Order of two Bloch levels at L in a face-centred cubic lattice with space group Fd3̄m

A particle in the infinite continuum has H = −∇² + V, with

V = 0.5 C₁ + 0.05 C₂ + 0.6 C₃
C₁ = sin(x + y) sin z + cos(x − y) cos z
C₂ = cos(3x + y + z) + cos(3x + y − z) + cos(3x − y + z) − cos(3x − y − z) + cyclic
C₃ = cos 2x cos 2y cos 2z

Lengths are in units of a/2π and energies of (2πħ/a)²/2m, for a cube of side a. Reciprocal vectors G = (h, j, l) have integer entries that are all even or all odd, and |G|² = h² + j² + l².

At Bloch vector k = (1/2, 1/2, 1/2), sector A is even under (x, y, z) → (−y, −x, −z) and (x, z, y). Sector B is even under (z, y, x), and odd under (−y, −x, −z). Bound their lowest levels, E_A and E_B, and Δ = E_B − E_A. “+ cyclic” adds the two images, under x → y → z → x, of all the terms before it in its sum.

Bounds are rounded outwards (lower ones down, upper ones up), and each term in a sum's upper bound is rounded up. Percentages and bounds on Δ come from the printed numbers.

Term by term V ≥ −(0.5×2 + 0.05×12 + 0.6×1) = −2.2, and subdividing the cell proves V ≥ v = −0.694.

Sector A has symmetrized waves of kinetic energy 0.75, 2.75, 4.75, …, of which twelve are needed.

function | kinetic energy t | mean square
f₁ = cos(x/2 + y/2 + z/2) | 0.75 | 1/2
f₂ = cos(3x/2 − y/2 − z/2) + cyclic | 2.75 | 3/2
f₃ = cos(3x/2 + 3y/2 − z/2) + cyclic | 4.75 | 3/2
f₄ = cos(5x/2 + y/2 + z/2) + cyclic | 6.75 | 3/2
f₅ = cos(3x/2 + 3y/2 + 3z/2) | 6.75 | 1/2
f₆ = cos(5x/2 − 3y/2 + z/2) + cos(5x/2 + y/2 − 3z/2) + cyclic | 8.75 | 3
f₇ = cos(5x/2 − 3y/2 − 3z/2) + cyclic | 10.75 | 3/2
f₈ = cos(7x/2 − y/2 − z/2) + cyclic | 12.75 | 3/2
f₉ = cos(7x/2 + 3y/2 − z/2) + cos(7x/2 − y/2 + 3z/2) + cyclic | 14.75 | 3
f₁₀ = cos(5x/2 + 5y/2 − 3z/2) + cyclic | 14.75 | 3/2
f₁₁ = cos(7x/2 + 3y/2 + 3z/2) + cyclic | 16.75 | 3/2
f₁₂ = cos(5x/2 + 5y/2 + 5z/2) | 18.75 | 1/2

C₁f₁ = −(1/4) f₁ + (1/4) f₂ + (1/4) f₃ − (1/4) f₅
C₂f₁ = (1/2) f₄ + (1/2) f₆ − (1/2) f₇ − (1/2) f₈ + (1/2) f₉ + (1/2) f₁₁
C₃f₁ = (1/8) f₅ + (1/8) f₇ + (1/8) f₁₀ + (1/8) f₁₂
Vf₁ = −0.125 f₁ + 0.125 f₂ + 0.125 f₃ + 0.025 f₄ − 0.05 f₅ + 0.025 f₆ + 0.05 f₇ − 0.025 f₈ + 0.025 f₉ + 0.075 f₁₀ + 0.025 f₁₁ + 0.075 f₁₂

So f₁ has energy θ = 0.75 − 0.125 = 0.625, and squared couplings (after normalization) w₂ = 0.125²×3 = 0.046875, w₃ = 0.125²×3 = 0.046875, w₄ = 0.025²×3 = 0.001875, w₅ = 0.05² = 0.0025, w₆ = 0.025²×6 = 0.00375, w₇ = 0.05²×3 = 0.0075, w₈ = 0.025²×3 = 0.001875, w₉ = 0.025²×6 = 0.00375, w₁₀ = 0.075²×3 = 0.016875, w₁₁ = 0.025²×3 = 0.001875 and w₁₂ = 0.075² = 0.005625. Orthogonal to f₁, H ≥ t + v ≥ 2.75 − 0.694 = 2.056. By the Schur complement, any E below 2.056 with Σ w/(t + v − E) ≤ θ − E is a lower bound. At E = 0.575 the sum is 0.046875/1.481 + 0.046875/3.481 + 0.004375/5.481 + 0.00375/7.481 + 0.0075/9.481 + 0.001875/11.481 + 0.020625/13.481 + 0.001875/15.481 + 0.005625/17.481 ≤ 0.0317 + 0.0135 + 0.0008 + 0.0006 + 0.0008 + 0.0002 + 0.0016 + 0.0002 + 0.0004 = 0.0498, and θ − E = 0.05, so E_A ≥ 0.575. Temple's inequality, with variance Σw = 0.139375 and the second level at least 2.056, gives 0.625 − 0.139375/1.431 ≥ 0.527. V averages 0.225 in f₂, so f₁ + u f₂ has energy (0.625 + 0.75 u + 8.925 u²)/(1 + 3 u²), and u = −0.053 gives E_A ≤ 0.606.

Sector B starts at t = 0.75, 2.75, 4.75, …, of which twelve are needed.

function | t | mean square
g₁ = sin(x/2 + y/2 + z/2) | 0.75 | 1/2
g₂ = sin(3x/2 − y/2 − z/2) + cyclic | 2.75 | 3/2
g₃ = sin(3x/2 + 3y/2 − z/2) + cyclic | 4.75 | 3/2
g₄ = sin(5x/2 + y/2 + z/2) + cyclic | 6.75 | 3/2
g₅ = sin(3x/2 + 3y/2 + 3z/2) | 6.75 | 1/2
g₆ = sin(5x/2 − 3y/2 + z/2) + sin(5x/2 + y/2 − 3z/2) + cyclic | 8.75 | 3
g₇ = sin(5x/2 − 3y/2 − 3z/2) + cyclic | 10.75 | 3/2
g₈ = sin(7x/2 − y/2 − z/2) + cyclic | 12.75 | 3/2
g₉ = sin(7x/2 + 3y/2 − z/2) + sin(7x/2 − y/2 + 3z/2) + cyclic | 14.75 | 3
g₁₀ = sin(5x/2 + 5y/2 − 3z/2) + cyclic | 14.75 | 3/2
g₁₁ = sin(7x/2 + 3y/2 + 3z/2) + cyclic | 16.75 | 3/2
g₁₂ = sin(5x/2 + 5y/2 + 5z/2) | 18.75 | 1/2

C₁g₁ = (1/4) g₁ + (1/4) g₂ + (1/4) g₃ − (1/4) g₅
C₂g₁ = −(1/2) g₄ − (1/2) g₆ + (1/2) g₇ − (1/2) g₈ + (1/2) g₉ + (1/2) g₁₁
C₃g₁ = −(1/8) g₅ + (1/8) g₇ + (1/8) g₁₀ + (1/8) g₁₂
Vg₁ = 0.125 g₁ + 0.125 g₂ + 0.125 g₃ − 0.025 g₄ − 0.2 g₅ − 0.025 g₆ + 0.1 g₇ − 0.025 g₈ + 0.025 g₉ + 0.075 g₁₀ + 0.025 g₁₁ + 0.075 g₁₂

Here θ = 0.75 + 0.125 = 0.875, and w₂ = 0.125²×3 = 0.046875, w₃ = 0.125²×3 = 0.046875, w₄ = 0.025²×3 = 0.001875, w₅ = 0.2² = 0.04, w₆ = 0.025²×6 = 0.00375, w₇ = 0.1²×3 = 0.03, w₈ = 0.025²×3 = 0.001875, w₉ = 0.025²×6 = 0.00375, w₁₀ = 0.075²×3 = 0.016875, w₁₁ = 0.025²×3 = 0.001875 and w₁₂ = 0.075² = 0.005625. E must stay below 2.75 − 0.694 = 2.056. At E = 0.808 the sum is 0.046875/1.248 + 0.046875/3.248 + 0.041875/5.248 + 0.00375/7.248 + 0.03/9.248 + 0.001875/11.248 + 0.020625/13.248 + 0.001875/15.248 + 0.005625/17.248 ≤ 0.0376 + 0.0145 + 0.0080 + 0.0006 + 0.0033 + 0.0002 + 0.0016 + 0.0002 + 0.0004 = 0.0664, and θ − E = 0.067, so E_B ≥ 0.808. Temple's inequality, with variance Σw = 0.199375, gives 0.875 − 0.199375/1.181 ≥ 0.706. V averages −0.225 in g₂, so g₁ + u g₂ has energy (0.875 + 0.75 u + 7.575 u²)/(1 + 3 u²), and u = −0.074 gives E_B ≤ 0.848.

So far 0.202 ≤ Δ ≤ 0.273, which already puts A lower. Now let P project on a sector's n functions of least kinetic energy, listed above or not. Ritz's upper bound ignores the rest. Schur's lower bound keeps the couplings to them, but lowers V to −0.694 among them. Aronszajn's lowers W = V + 0.694 ≥ 0 to WP(PWP)⁻¹PW, and also bounds the second level, which Temple's inequality needs.

sector | n | Ritz (upper) | Schur | Aronszajn | Temple | (upper − best lower)/splitting | time
A | 1 | 0.625 | 0.575 | 0.579 | 0.534 | 20% | 5 ms
A | 3 | 0.5942 | 0.5908 | 0.5909 | 0.5789 | 1.4% | 5 ms
A | 7 | 0.5929 | 0.5910 | 0.5910 | 0.5819 | 0.81% | 6 ms
A | 16 | 0.5911116 | 0.5911068 | 0.5911068 | 0.5910604 | 0.0020% | 6 ms
B | 1 | 0.875 | 0.809 | 0.813 | 0.717 | 26% | 7 ms
B | 3 | 0.838 | 0.824 | 0.824 | 0.782 | 6.0% | 5 ms
B | 7 | 0.8277 | 0.8260 | 0.8260 | 0.8140 | 0.72% | 4 ms
B | 16 | 0.826147 | 0.826135 | 0.826135 | 0.825984 | 0.0051% | 5 ms
B | 39 | 0.82613554 | 0.82613547 | 0.82613547 | 0.82613389 | 3.0×10⁻⁵% | 9 ms

Hence 0.23502387 ≤ Δ ≤ 0.23502874, and A is lower. Among all the levels at this k (uncertified), E_A is band 1 and E_B is band 2.

First-order perturbation theory gives Δ = 0.25. Second order gives 0.625 − 0.046875/2 − 0.046875/4 − 0.004375/6 − 0.00375/8 − 0.0075/10 − 0.001875/12 − 0.020625/14 − 0.001875/16 − 0.005625/18 ≈ 0.58584 for A, which is provably too low, by about 2.2% of |Δ|. For B it gives 0.875 − 0.046875/2 − 0.046875/4 − 0.041875/6 − 0.00375/8 − 0.03/10 − 0.001875/12 − 0.020625/14 − 0.001875/16 − 0.005625/18 ≈ 0.82734, which is provably too high, by about 0.51% of |Δ|.

Against E_B ≈ 0.826135, at n = 7 the Ritz value, 0.827698, is 0.001563 too high and the Schur bound, 0.826035, is 0.000100 too low. The omitted part of the state has mean kinetic energy 15 and mean potential 0.18 (uncertified), where the bound assumes −0.694. Giving every omitted function the least of their kinetic energies, 12.75, makes the Schur bound 0.825627, which multiplies its error by 5.1. Using the floor −2.2 instead makes the Schur bound 0.825830, which multiplies its error by 3.1.